Casimir bounds for spins 1/2 on a trivalent cage of 2 quadrilaterals and 8 pentagons

All 16 sites have spin s = 1/2. H = Σ J Sᵢ·Sⱼ over 24 bonds:
J = 1 on the path 1–2–…–16, 1–4, 1–7, 2–9, 3–11, 5–12, 6–14, 8–15, 10–16, 13–16
Bound E₀, the lowest of its 65,536 energies, by splitting H into solvable pieces.

Bounds are rounded outwards (lower ones down, upper ones up). Gaps, the slack and its shares come from the printed numbers.

If H is a sum of pieces, E₀ is at least the sum of their lowest eigenvalues. S(A) sums the spins on the sites A, so S(A)² = Σ s(s+1) + 2Σ Sᵢ·Sⱼ. Two such spins of sizes a and b, coupled to c (written a ⊗ b → c), have S(A)·S(B) = [c(c+1) − a(a+1) − b(b+1)]/2. Images are under the 16 symmetries generated by (1 2)(3 4)(5 11)(6 10)(7 9)(14 16), (1 4 3 2)(5 11 9 7)(6 12 10 8)(13 16 15 14) and (1 14)(2 13)(3 16)(4 15)(5 8)(6 7)(9 12)(10 11).

Minimizing each bond, E₀ ≥ −24×(1/2)×(1/2 + 1) = −18. That would need S₁·S(2,4,7) = −3×0.75 = −2.25, below its minimum −1.25.

A star is a site with some of its neighbours. A linear program shares the couplings among stars:
  0.5 S₁·S(2,4,7) ≥ −0.5×(1/2)×(3/2 + 1) = −0.625 [8 images]
  0.5 S₅·S(4,6,12) ≥ −0.5×(1/2)×(3/2 + 1) = −0.625 [8 images]
Pairs in several pieces get their full J: 2×0.5 = 1 on 1–2, 1–7, 5–6 (and pairs equivalent by symmetry). So E₀ ≥ −8×0.625 − 8×0.625 = −10. Bicliques such as S(1,3)·S(2,4) gain nothing.

S(A)², S(B)² and S(A)·S(B) commute, so mixed pieces are solvable too, bonded or not:
  −(3/97) S(1,2,3)·S(8,9,10) + (9/388) S(1,2,3)² + (1/194) S(8,9,10)² is least at 1/2 ⊗ 3/2 → 2: −(3/97)×(3/4) + (9/388)×(3/4) + (1/194)×(15/4) = 21/1552 [8 images]
  −(3/97) S(1,6,7)·S(8,9,15) + (1/97) S(1,6,7)² + (1/97) S(8,9,15)² is least at 3/2 ⊗ 3/2 → 3: −(3/97)×(9/4) + (1/97)×(15/4) + (1/97)×(15/4) = 3/388 [8 images]
  −(2/97) S(5,6)·S(1,4,13,14) + (1/194) S(5,6)² + (1/194) S(1,4,13,14)² is least at 1 ⊗ 2 → 3: −(2/97)×2 + (1/194)×2 + (1/194)×6 = 0 [8 images]
  −(6/97) S(5,6)·S(1,7,12,13) + (3/194) S(5,6)² + (3/194) S(1,7,12,13)² is least at 1 ⊗ 2 → 3: −(6/97)×2 + (3/194)×2 + (3/194)×6 = 0 [8 images]
  (43/97) S₁·S(2,4,7) + (7/97) S(2,4,7)² is least at 1/2 ⊗ 3/2 → 1: (43/97)×(−5/4) + (7/97)×(15/4) = −55/194 [8 images]
  (51/97) S₅·S(4,6,12) + (17/194) S(4,6,12)² is least at 1/2 ⊗ 3/2 → 1: (51/97)×(−5/4) + (17/194)×(15/4) = −255/776 [8 images]
  −(37/97) S₁·S₃ ≥ −(37/97)×(1/2)×(1/2) = −37/388; likewise S₂·S₄, S₁₃·S₁₅ and S₁₄·S₁₆
  −(4/97) S₁·S₁₃ ≥ −(4/97)×(1/2)×(1/2) = −1/97; likewise S₁·S₁₆, S₂·S₁₃, S₂·S₁₄, S₃·S₁₄, S₃·S₁₅, S₄·S₁₅ and S₄·S₁₆
Pairs in several pieces get their full J: 2×43/97 + 2×9/194 + 2×1/97 = 1 on 1–2; 2×14/97 + 2×9/194 − 37/97 = 0 on 1–3; 14/97 − 2/97 − 2×3/97 − 6/97 = 0 on 1–5; 17/97 + 2/97 − 2×2/97 − 3×3/97 − 6/97 = 0 on 1–6; 51/97 + 43/97 + 2×3/97 + 2×2/97 − 2×2/97 − 3/97 = 1 on 1–7; 3/97 − 3/97 = 0 on 1–10, 5–8; 3/97 + 1/97 − 4/97 = 0 on 1–13; 3×1/97 − 3/97 = 0 on 1–14; 2×51/97 + 3/97 + 2×2/97 + 3×1/97 − 3/97 − 2×6/97 = 1 on 5–6; 17/97 + 1/97 − 2×3/97 − 2×6/97 = 0 on 5–7 (and pairs equivalent by symmetry). Subtract the squares' s(s+1) terms, 6×(3/4) = 9/2. So E₀ ≥ 8×21/1552 + 8×3/388 − 8×55/194 − 8×255/776 − 4×37/388 − 8×1/97 − 9/2 = −940/97.

Any state's mean energy bounds E₀ from above. A collinear state with 2, 4, 5, 7, 9, 11, 13, 15 down frustrates 2–9, 4–5, 6–14, 10–16 and gives −20×0.25 + 4×0.25 = −4. In a coupled state Sᵢ acts as gᵢS(A) (projection theorem), with g = 1 at first. Joining A to B adds the energy K times the product S(A)·S(B), where K = Σ J gᵢgⱼ over the bonds between them:
  Align S(1,3) to 1: g = 1/2.
  Align S(2,4) to 1: g = 1/2.
  Align S(6,8) to 1: g = 1/2.
  Align S(9,11) to 1: g = 1/2.
  Align S(13,15) to 1: g = 1/2.
  Align S(14,16) to 1: g = 1/2.
  S(1,3) with S(2,4), 1 ⊗ 1 → 0: product (0 − 2 − 2)/2 = −2, K = 4×1×(1/2)×(1/2) = 1, energy −2.
  S(9,11) with S₁₀, 1 ⊗ 1/2 → 1/2: product (0.75 − 2 − 0.75)/2 = −1, K = 2×1×(1/2) = 1, energy −1; g scales by (2 − 1)/0.75 = 4/3 and −1/3.
  S₅ with S(9,10,11), 1/2 ⊗ 1/2 → 1: product (2 − 0.75 − 0.75)/2 = 0.25, K = 0, energy 0; g scales by 1/2 and 1/2.
  S(6,8) with S₇, 1 ⊗ 1/2 → 1/2: product (0.75 − 2 − 0.75)/2 = −1, K = 2×1×(1/2) = 1, energy −1; g scales by (2 − 1)/0.75 = 4/3 and −1/3.
  S(6,7,8) with S₁₂, 1/2 ⊗ 1/2 → 1: product (2 − 0.75 − 0.75)/2 = 0.25, K = 0, energy 0; g scales by 1/2 and 1/2.
  S(5,9,10,11) with S(6,7,8,12), 1 ⊗ 1 → 0: product (0 − 2 − 2)/2 = −2, K = 2×1×(1/3)×(1/2) + 1×(1/2)×(1/2) + 1×(1/3)×(1/3) = 25/36, energy −25/18.
  S(13,15) with S(14,16), 1 ⊗ 1 → 0: product (0 − 2 − 2)/2 = −2, K = 4×1×(1/2)×(1/2) = 1, energy −2.
So E₀ ≤ −2×2 − 2×1 − 25/18 = −133/18, with S = 0.

method | certified E₀ | relative gap to −8.0419
24 bonds | ≥ −18.0000 | 124%
+ 64 stars | ≥ −10.0000 | 24%
+ 2 bicliques | ≥ −10.0000 | 24%
60 pieces as above | ≥ −9.6908 | 21%
best mixed pieces found on pairs, ≤ 6 connected sites, stars or bicliques (0.1 s) | ≥ −9.6455 | 20%
SDP, ⟨O†O⟩ ≥ 0 for O linear in the spins (13 moments, <0.1 s) | ≥ −14.0228 | 74%
SDP, O quadratic (402 moments, 0.6 s) | ≥ −8.3733 | 4.1%
collinear | ≤ −4.0000 | 50%
coupled | ≤ −7.3888 | 8.1%
matrix-product state (70 multiplets kept, S = 0, 2 s) | ≤ −8.0419 | 0

Uncertified ⟨Sᵢ·Sⱼ⟩, averaged over images, in the matrix-product state (coupled state in brackets): −0.468 (−0.500) on 1–2, −0.120 (0.000) on 1–7, −0.418 (−0.424) on 5–6. The last split's slack, −8.0419 + 9.6908 = 1.6489, divides among its pieces by how far their means in that state (from unrounded correlations) exceed their minima:
piece | mean | minimum | share with images
−(6/97) S(5,6)·S(1,7,12,13) + (3/194) S(5,6)² + (3/194) S(1,7,12,13)² | 0.067 | 0 | 33%
(51/97) S₅·S(4,6,12) + (17/194) S(4,6,12)² | −0.275 | −255/776 | 26%
(43/97) S₁·S(2,4,7) + (7/97) S(2,4,7)² | −0.253 | −55/194 | 15%
−(3/97) S(1,6,7)·S(8,9,15) + (1/97) S(1,6,7)² + (1/97) S(8,9,15)² | 0.028 | 3/388 | 10%
−(3/97) S(1,2,3)·S(8,9,10) + (9/388) S(1,2,3)² + (1/194) S(8,9,10)² | 0.024 | 21/1552 | 5%
−(4/97) S₁·S₁₃ | −0.0002 | −1/97 | 5%
−(2/97) S(5,6)·S(1,4,13,14) + (1/194) S(5,6)² + (1/194) S(1,4,13,14)² | 0.010 | 0 | 5%
−(37/97) S₁·S₃ | −0.0893 | −37/388 | 1%